Relaxation rate of a birth–death process with cooperatively repressed production

A count n = 0, 1, 2, … rises by one at rate b(n) = 50/(n² + 4) (cooperatively repressed production) and falls by one at rate d(n) = 0.25n + 8n/(n + 4) (decay + Michaelis–Menten removal). Bound the generator's gap Δ, with no cut-off on n.

Bounds are rounded outwards (lower ones down, upper ones up), and the constant B in Hardy's inequality is rounded up. Percentages come from the printed bounds.

For any observable f, the differences f(n+1) − f(n) decay under a tridiagonal matrix whose row n is −d(n), a(n) = b(n) + d(n+1), −b(n+1). Constants drop out, so its lowest level is Δ. A positive trial vector with successive ratios v(n) gives Chen's Barta-type bound Δ ≥ inf κ(n), κ = a(n) − d(n)/v(n−1) − b(n+1)v(n).
With v = 1, κ = (n⁶ + 11n⁵ + 175n⁴ + 785n³ + 5224n² + 11164n + 6960)/[4(n + 5)(n + 4)(n² + 2n + 5)(n² + 4)], and runs 4.35, 76/15, 3.42, 2.17, 1.47, 1.08, …. Its infimum is the limit n → ∞, so Δ ≥ 1/4.
With v = 5/4, κ = (n⁷ + 48n⁶ + 326n⁵ + 1362n⁴ + 3643n³ + 22380n² + 50420n + 14800)/[20(n + 5)(n + 4)(n² + 2n + 5)(n² + 4)], and runs 1.85, 3.87, 3.09, 2.38, 2.04, 1.91, …. Its least value is at n = 0, so Δ ≥ 37/20.

From π(n+1)/π(n) = b(n)/d(n+1), the equilibrium π runs 0.0100, 0.0676, 0.2136, 0.3195, 0.2457, 0.1079, 0.0295, 0.0054, …, with median 3. Hardy's inequality gives Δ ≥ 1/(4B), where B is the largest product of a tail's probability and the resistance Σ1/(πb) between it and the median. From the unrounded π, the largest on each side are 0.2912 × 0.7491 for n ≤ 2 and 0.1436 × 2.442 for n ≥ 5. So Δ ≥ 1/(4 × 0.351) ≥ 0.712.

To force κ ≥ x, take p(n) = b(n+1)v(n) from the pivots p(n) = a(n) − x − b(n)d(n)/p(n−1):
n | b | d | a | p at x = 2.35, rounded down | at 2.37, up
0 | 12.5 | 0 | 14.35 | 12 | 12
1 | 10 | 1.85 | 79/6 | 9.27 | 9.26
2 | 6.25 | 19/6 | 73/7 | 5.94 | 5.93
3 | 50/13 | 117/28 | 115/13 | 3.79 | 3.77
4 | 2.5 | 5 | 295/36 | 2.54 | 2.51
5 | 50/29 | 205/36 | 2327/290 | 1.8 | 1.75
6 | 1.25 | 6.3 | 89/11 | 1.36 | 1.23
7 | 50/53 | 301/44 | 1316/159 | – | 0.66
8 | 25/34 | 22/3 | 7535/884 | – | −2.01
As p(6) ≥ (7/5)b(7), continue with v = 7/5. Then κ(7 + j) − 2.35 ≥ (5j⁷ + 313j⁶ + 7739j⁵ + 98451j⁴ + 681280j³ + 2423472j² + 3501396j + 364784)/[70(j + 11)(j + 12)(j² + 16j + 68)(j² + 14j + 53)] ≥ 0, so Δ ≥ 2.35. The pivot −2.01 shows that a finite block has a level at or below 2.37, so Δ ≤ 2.37.

The same two tests, with x optimized:
pivots kept | tail v | Δ ≥ | Δ ≤ | width over the best upper bound | seconds
2 | 3/2 | 2.261 | 9.42 | 304% | 0.4
3 | 3/2 | 2.274 | 6.21 | 167% | 0.4
5 | 3/2 | 2.334 | 3.13 | 34% | 0.4
7 | 7/5 | 2.35801 | 2.436 | 3.3% | 0.4
9 | 11/8 | 2.35855 | 2.3613 | 0.12% | 0.4
10 | 4/3 | 2.35863 | 2.35894 | 0.013% | 0.4
12 | 13/10 | 2.35863 | 2.35864 | <0.001% | 0.3

So 2.35863 ≤ Δ ≤ 2.35864, a width of under 0.001% of the upper bound. Hardy reaches 30% of that bound, and v = 5/4 reaches 78%. The test function n has ⟨b⟩/Var n ≈ 4.21/1.58, about 1.13 times that bound (uncertified).